Contact forces on a line: energy bounds for ABCD with masses 1 : 4 : 4 : 6

Particles on a continuous line, at zero total momentum, have H = Σpᵢ²/2mᵢ − Σgᵢⱼ δ(xᵢ − xⱼ), with ħ = 1, masses m_A = 1, m_B = 4, m_C = 4 and m_D = 6, and couplings g_AB = 3, g_AC = −1, g_AD = 4, g_BC = 2, g_BD = 0 and g_CD = 4. Bound the bottom E of the spectrum of ABCD, and test its stability.

Bounds given as decimals are rounded outwards (lower ones down, upper ones up), and decimal values of ε down. Percentages come from the printed numbers.

Pairs. If the kinetic energy is shared out as Σaᵢⱼpᵢⱼ², with pᵢⱼ conjugate to xᵢ − xⱼ, each attractive pair contributes at least −g²/4a. With μ the reduced mass, the naive a = 1/(6μ) drops the pairs' overall motion, and Hall and Post's a = (mᵢ + mⱼ)/(2μΣm) does not. Their optimized version also mixes spectators' momenta into each pᵢⱼ (particles are numbered alphabetically). Percentages are gaps to the best upper bound, relative to its size.
The attractive pairs AB, AD, BC and CD get a = (5/24, 7/36, 1/12, 5/72) and E ≥ −54/5 − 144/7 − 12 − 288/5 = −3534/35 (176%), or a = (5/24, 49/180, 2/15, 5/36) and E ≥ −54/5 − 720/49 − 15/2 − 144/5 ≥ −61.80 (69%). With p₁₂ = (p₁ − p₂)/2 − (45/226)p₃ − (75/452)p₄, p₁₄ = (p₁ − p₄)/2 − (53/195)p₂ − (82/195)p₃, p₂₃ = (p₂ − p₃)/2 − (15/242)p₁ − (73/242)p₄ and p₃₄ = (p₃ − p₄)/2 − (8/47)p₁ − (1/94)p₂, the shares can be a = (0.32659, 0.40754, 0.15895, 0.19911), rounded down, and E ≥ −43.09 (18%).

Orderings. Cut space into the orderings of the particles, and split each contact's g into shares y and y′ for the two orderings that meet there. In one ordering, give the particles numbers u that step up by y from left to right. Completing the squares |∂ᵢΨ + 2mᵢuᵢΨ|², with Σmu shifted to 0, absorbs those shares and leaves the energy ε = −2[Σmu² − (Σmu)²/Σm], so E ≥ min ε. One choice is y = g/2. Another is Barta's, 2mᵢuᵢ = −∂ᵢ ln ψ for ψ = exp(−Σκᵢⱼ|xᵢ − xⱼ|) with κ = μg, and then ε is ψ's local energy. Mirror images are counted together.
Here κ = 12/5 (AB), −4/5 (AC), 24/7 (AD), 4 (BC), 0 (BD) and 48/5 (CD).
ordering | ε for y = g/2 | 2mu from ψ | its ε
ABCD | −967/15 | −176/35, −8/5, −32/5, 456/35 | −1128/35
ABDC | −463/15 | −176/35, −8/5, −216/35, 64/5 | −36.62
ACBD | −29/5 | −176/35, −72/5, 32/5, 456/35 | −2024/35
ACDB | −367/15 | −176/35, −72/5, 456/35, 32/5 | −2024/35
ADBC | −232/15 | −176/35, −216/35, −8/5, 64/5 | −36.62
ADCB | −344/5 | −176/35, −216/35, 24/5, 32/5 | −23.82
BACD | −703/15 | −32/5, −8/35, −32/5, 456/35 | −24.42
BADC | −1942/15 | −32/5, −8/35, −216/35, 64/5 | −144/5
BCAD | −164/5 | −32/5, −24/5, −64/35, 456/35 | −23.82
BDAC | −262/15 | −32/5, −456/35, 232/35, 64/5 | −432/7
CABD | −127/15 | −64/5, −232/35, 32/5, 456/35 | −432/7
CBAD | −1708/15 | −64/5, 8/5, −64/35, 456/35 | −36.62
Halving is limited by BADC, where u = (0, 3/2, 7/2, 11/2) and E ≥ −2[787/4 − (89/2)²/15] = −1942/15 (254%). Barta's choice is limited by BDAC, and gives E ≥ −432/7 (69%).

Best shares. Maximizing min ε, with y + y′ ≥ g at each contact, is a convex problem, whose solution is rounded here. The last column compares its multipliers with the orderings' probabilities in the best one-term trial state, each rounded so that they add up to 1.
ordering | y | ε | probability
ABCD | 1.94, −0.14, 1.93 | −37.09 | 0.121 / 0.128
ABDC | 2.4, −0.25, 2.07 | −37.25 | 0.142 / 0.138
ACBD | 0.55, 2.14, 0.15 | −37.10 | 0.073 / 0.059
ACDB | 0.55, 2.29, −0.15 | −37.10 | 0.133 / 0.109
ADBC | 2.24, 0.25, 1.78 | −37.20 | 0.092 / 0.088
ADCB | 1.74, 1.71, 0.22 | −37.34 | 0.135 / 0.151
BACD | 1.06, −0.65, 2.1 | −37.14 | 0.064 / 0.085
BADC | 0.6, 0.47, 1.9 | −37.40 | 0.074 / 0.091
BCAD | 0.62, −0.35, 2.26 | −37.17 | 0.044 / 0.054
BDAC | −0.15, 3.53, −1.55 | −37.11 | 0.057 / 0.042
CABD | −1.55, 3.39, 0.15 | −37.41 | 0.031 / 0.023
CBAD | 1.38, −0.39, 1.76 | −37.36 | 0.034 / 0.032
So E ≥ −37.41, and with six decimals in y, E ≥ −37.21 (1.8%, 0.1 s).

Upper bounds. The state exp(−Σ c × gap between neighbours) is continuous if each rate c depends only on the two groups that the gap separates, and an ordering then has weight Π1/c, as does its mirror image.
Barta's ψ has c = 176/35 (A|BCD), 32/5 (B|ACD), 64/5 (C|ABD), 456/35 (D|ABC), 232/35 (AB|CD), 136/7 (AC|BD) and 56/5 (AD|BC), and the weighted mean of its unrounded ε gives E ≤ −35.36. Rates (5, 7.6, 13, 14, 8.3, 18, 13) give −36.16, and a sum of six such terms gives −36.55 (4.5 s).

Result. The same method bounds the fragments, whose energies are the break-up thresholds. For the whole cluster, −37.21 ≤ E ≤ −36.55. The thresholds obey E(BCD) ≥ −24.46, E(ACD) ≥ −24.08, E(CD) + E(AB) ≥ −22.80 and E(ABD) ≥ −13.20, and the rest are no lower than the last, so ABCD is stable by at least 12.